Temple–Kato bounds from the top down for a quadratic-plus-quartic potential on the line

A particle on the line has H = −d²/dx² + V with V = x⁴/2 + 2x² (ħ²/2m = 1). E₀ < E₁ < … are its levels among even states. Starting from a crude lower bound on E₂, enclose E₁ and then E₀.

Bounds are rounded outwards (lower ones down, upper ones up), and energy variances are rounded up. Gaps and percentages come from the rounded numbers as printed.

By symmetry all formulas are written for x > 0.

The harmonic potential V₀ = 4x² has levels eₙ = 2(4n + 1). Since
  V − V₀ + 2 = x⁴/2 − 2x² + 2 = (1/2)(x² − 2)² ≥ 0
min–max gives E₂ ≥ 18 − 2 = 16.

Write η for a state's mean energy and σ² for its variance. For χ = (x² − 1/4)φ with φ = e^(−x²), (H − 9)χ = (x⁶/2 − 17x⁴/8 + 3x²/2 − 1/4)φ. Averaging over the normalized φ², ⟨xⁿ⁺²⟩/⟨xⁿ⟩ = (n + 1)/4, so ⟨x²⟩ = 1/4, ⟨x⁴⟩ = 3/16, ⟨x⁶⟩ = 15/64, ⟨x⁸⟩ = 105/256, ⟨x¹⁰⟩ = 945/1024 and ⟨x¹²⟩ = 10395/4096. Then
  ‖χ‖² = ⟨x⁴ − x²/2 + 1/16⟩ = 3/16 − 1/8 + 1/16 = 1/8
  (χ, (H − 9)χ) = ⟨x⁸/2 − 9x⁶/4 + 65x⁴/32 − 5x²/8 + 1/16⟩ = 105/512 − 135/256 + 195/512 − 5/32 + 1/16 = −9/256
  ‖(H − 9)χ‖² = ⟨x¹²/4 − 17x¹⁰/8 + 385x⁸/64 − 53x⁶/8 + 53x⁴/16 − 3x²/4 + 1/16⟩ = 10395/16384 − 16065/8192 + 40425/16384 − 795/512 + 159/256 − 3/16 + 1/16 = 689/8192
so η₁ = 9 + (−9/256)/(1/8) = 279/32 and σ₁² = (689/8192)/(1/8) − (9/32)² = 19/32. As (H − E₁)(H − 16) ≥ 0, E₁ ≥ 279/32 − (19/32)/(16 − 279/32) = 64399/7456 > 8.6372.

Now E₁ ≥ 17/2 serves in Temple's inequality for the lowest level. For ψ = φ = e^(−7x²/8), (H − 7/4)ψ = (x⁴/2 − 17x²/16)φ. Averaging over the normalized φ², ⟨xⁿ⁺²⟩/⟨xⁿ⟩ = 2(n + 1)/7, so ⟨x²⟩ = 2/7, ⟨x⁴⟩ = 12/49, ⟨x⁶⟩ = 120/343 and ⟨x⁸⟩ = 240/343. Then
  (ψ, (H − 7/4)ψ) = ⟨x⁴/2 − 17x²/16⟩ = 6/49 − 17/56 = −71/392
  ‖(H − 7/4)ψ‖² = ⟨x⁸/4 − 17x⁶/16 + 289x⁴/256⟩ = 60/343 − 255/686 + 867/3136 = 1749/21952
so η = 7/4 − 71/392 = 615/392 and σ² = 1749/21952 − (71/392)² < 0.0469. Thus E₀ ≥ 615/392 − 0.0469/(17/2 − 615/392) > 1.5621.

Since E₀ ≤ 615/392, also (H − 615/392)(H − E₁) ≥ 0, and χ gives Kato's E₁ ≤ 279/32 + (19/32)/(279/32 − 615/392) < 8.8018.

So 1.5621 ≤ E₀ ≤ 1.5689, a gap of 0.43% of the zero-point energy. Numerically (uncertified) E₀ ≈ 1.56517. On the same scale the lower bound misses it by 0.20%, and the upper by 0.24%. The interval 8.6372 ≤ E₁ ≤ 8.8018, around the numerical 8.71936, is 2.3% of the numerical spacing. Note that η₁ ≈ 8.71875 lies below E₁, so it is no upper bound.